Delsarte–Yudin bounds for 45 axes on ℝP⁵ with the double-Gaussian potential exp(−2.5r²) − 0.25 exp(−0.625r²)

N = 45 undirected axes in ℝ⁶ act as classical particles. Two at an angle θ have the distance r = sin θ. The energy E sums exp(−2.5r²) − 0.25 exp(−0.625r²) over all 990 pairs, and E₀ is its minimum. Particles may coincide.

Bounds are rounded outwards (lower ones down, upper ones up). Gaps and the slack on the trial come from the printed bounds, and shares of the slack are rounded so that they add up.

Write exp(−2.5r²) − 0.25 exp(−0.625r²) as f(t), with t = cos²θ. The zonal polynomials of ℝP⁵ are P₁ = (6t − 1)/5, P₂ = (80t² − 48t + 3)/35, P₃ = (112t³ − 120t² + 30t − 1)/21, P₄ = (2304t⁴ − 3584t³ + 1680t² − 240t + 5)/165, P₅ = (5632t⁵ − 11520t⁴ + 8064t³ − 2240t² + 210t − 3)/143, … By the addition theorem, each structure factor S_k = 1 + (2/45) Σ_pairs P_k(t) is a sum of squares. For h = Σ c_k P_k,
E = 1012.5 c₀ − 22.5 h(1) + Σ_pairs (f − h) + 22.5 Σ_(k≥1) c_k S_k,
so E₀ ≥ 1012.5 c₀ − 22.5 h(1) if h ≤ f and c₁, c₂, … ≥ 0. Numerically f = −0.00706 + 0.323 P₁ + 0.287 P₂ + 0.113 P₃ + 0.0283 P₄ + 0.00516 P₅ + 0.000737 P₆ + (8.65×10⁻⁵) P₇ + (8.60×10⁻⁶) P₈ + … No coefficient with 1 ≤ k ≤ 20 is below −10⁻⁵.

Linear programs find h, and interval arithmetic proves h ≤ f. The dual optimum (uncertified) gives a particle w partners at each contact point t, and its first negative S_k shows the least degree worth trying next.
degree | t (w) with w ≥ 0.01 | f(t) | lower bound | next S_k ≤ −0.002 (k ≤ 14) | seconds
1 | 0.148 (44) | −0.028 | −27.73 | S₂ = −1.9 | 0.04
2 | 0 (20.7), 0.279 (23.3) | −0.052, 0.006 | −21.181 | S₅ = −0.074 | 0.03
5 | 0.002 (21), 0.281 (23) | −0.051, 0.006 | −21.157 | – | 0.03

The best of 300 descents has, numerically, 3 kinds of site (15 + 15 + 15). Its pairs lie at t = 1×10⁻⁶ (×375), 0.013 (×45), 0.098 (×60), 0.140 (×45), 0.221 (×120), 1/4 (×60), 0.302 (×15), 0.306 (×90), 0.311 (×60), 0.343 (×120), where f = −0.05173, −0.05008, −0.03738, −0.02964, −0.01094, −0.003091, 0.01294, 0.01444, 0.01602, 0.02785 (at the unrounded t). Its S_k start 0.00024, 0.0055, 0.68, 2.0, 0.26, 1.2, 0.99, 1.1. Its verified energy gives −21.157 ≤ E₀ ≤ −20.930. Random positions average −6.99, so the correlation energy (the amount that the upper bound saves) is 13.94. Relative to the correlation energy, the gap is 49% at degree 1, 1.8% at 2 and 1.6% at 5.

A short certificate is exactly
h = −0.01136 + 0.274 P₁ + 0.1681 P₂,
with h ≤ f proved on 10 subintervals. It has h(1) = 0.43074 against f(1) = 0.75, so E₀ ≥ −21.194. Its slack on the trial is 0.264. From unrounded values, the S_k supply 8.4% of that, including S₂ (7.8%). The table shares out the rest, assigning the trial's pairs to the nearest local minimum of f − h.
t | P₁, P₂ | f | h | pairs | share of slack
0 | −0.2, 0.086 | −0.05173 | −0.05175 | 480 | 31.8%
0.279 | 0.135, −0.119 | 0.00558 | 0.00557 | 510 | 59.8%

The same h gives E₀ ≥ −0.00568N² − 0.21537N for every N.
N | lower | upper
43 | −19.764 | −19.480
44 | −20.473 | −20.196
45 | −21.194 | −20.930
46 | −21.926 | −21.677
47 | −22.670 | −22.342